A strict-correlation bound on the ground state of four electrons hopping on 7 sites of a body-centred cubic lattice

A finite lattice model has four spin-polarized electrons, at most one per site. With coordinates in units of 1/√3, the sites are A (1,1,0), B (3,1,0), C (2,0,1), D (0,2,1), E (2,2,1), F (1,1,2), G (2,0,3). The Coulomb pair energy 100/r is rounded to w = 100, 87, 61, 52, 50 at squared distances r² = 1, 4/3, 8/3, 11/3, 4. A trap 30r² around F gives the rounded site energies v = A 40, B 80, C 30, D 30, E 30, F 0, G 30. With n_i counting the particles on site i, the Hamiltonian is Ĥ = T + Σ v_i n_i + W, where W is the total repulsion and T hops with amplitude −t = −15 along the bonds AC, AD, AE, BC, BE, CF, DF, EF, FG. E₀ is its lowest eigenvalue.

Bounds are rounded outwards (lower ones down, upper ones up). Gaps come from the printed numbers.

The pair energies are
   B   C   D   E   F   G
A 87 100 100 100  87  52
B    100  52 100  61  52
C         61  87 100  87
D             87 100  50
E                100  61
F                    100

Upper bounds. Without hopping, the best configuration (list of occupied sites) is CDEG, with repulsion 61 + 87 + 87 + 87 + 50 + 61 = 433 and site energy 120, so E₀ ≤ 553. A trial vector from diagonalizing 35 states gives E₀ ≤ 519.89, with ⟨n⟩ = A 0.12, B 0.18, C 0.84, D 0.95, E 0.84, F 0.12, G 0.97 (rounding makes them total 4.02). Gaps are relative to the 33.11 that hopping gains.

Lower bounds. For any potential u, Ĥ = (T + Σ (v_i + u_i) n_i) + (W − Σ u_i n_i). The first part describes free fermions, and is at least the sum of its lowest filled levels, which are rounded down here. The second is classical, and is at least its minimum over the 35 configurations.
1. Take u = 0. The filled levels sum to −22.04 + 16.34 + 27.46 + 30.00 = 51.76. The classical minimum is 393, at ABDG. So E₀ ≥ 444.76 (gap 227%).
2. Take u = −v, which leaves bare hopping. The filled levels sum to −42.14 − 13.30 − 8.52 + 0.00 = −63.96. The classical minimum is 433 + 120 = 553, at CDEG. So E₀ ≥ 489.04 (gap 93%).
3. Take the mean field of the trial occupations, Σ_{j≠i} w_ij ⟨n_j⟩, rounded and shifted: u = (141, 87, 58, 7, 58, 182, 0). The filled levels sum to 27.99 + 34.05 + 75.57 + 88.00 = 225.61. The classical minimum is 439 − 410 = 29, at ABFG. So E₀ ≥ 254.61 (gap 801%).
4. Maximize over u, which is Kohn–Sham theory with the strictly correlated functional, and round: u = (60, 16, 59, 36, 62, 87, 0). The filled levels sum to 25.10 + 47.87 + 68.88 + 90.51 = 232.36. The classical minimum is 439 − 163 = 276, at ABFG (tied with BCDF, BDFG and CDEG). So E₀ ≥ 508.36 (gap 35%).

Before u is rounded, mixtures of the free ground states and of the classical minima share one density, A 0.14, B 0.24, C 0.80, D 0.86, E 0.76, F 0.24, G 0.96 (uncertified). The determinant of the filled levels is itself a trial state, with energy at most 524.2. The gap of 11.53 has two sources: the trial vector lies 2.93 above step 4's sum of levels and 8.60 above its classical minimum. Eight of the vector's likeliest configurations are
configuration | repulsion W | Σu | W − Σu above its minimum | probability
CDEG | 61 + 87 + 87 + 87 + 50 + 61 = 433 | 157 | 0 | 0.615
BDEG | 52 + 100 + 52 + 87 + 50 + 61 = 402 | 114 | 12 | 0.080
BCDG | 100 + 52 + 52 + 61 + 87 + 50 = 402 | 111 | 15 | 0.075
ACDG | 100 + 100 + 52 + 61 + 87 + 50 = 450 | 155 | 19 | 0.043
ADEG | 100 + 100 + 52 + 87 + 50 + 61 = 450 | 158 | 16 | 0.042
CDFG | 61 + 100 + 87 + 100 + 50 + 100 = 498 | 182 | 40 | 0.030
DEFG | 87 + 100 + 50 + 100 + 61 + 100 = 498 | 185 | 37 | 0.029
CDEF | 61 + 87 + 100 + 87 + 100 + 100 = 535 | 244 | 15 | 0.021

Changing the hopping, with u optimized anew and each gap relative to that hopping's gain:
t | E₀ ≥, with u = 0 | E₀ ≥, best u | E₀ ≤ | gap
2 | 481.5 | 548.93 | 551.92 | 277%
5 | 475.7 | 540.81 | 547.09 | 106%
15 | 444.7 | 508.36 | 519.89 | 35%
20 | 426.6 | 490.66 | 503.72 | 27%
50 | 307.0 | 377.90 | 393.40 | 9.7%
200 | −326.8 | −243.29 | −228.51 | 1.9%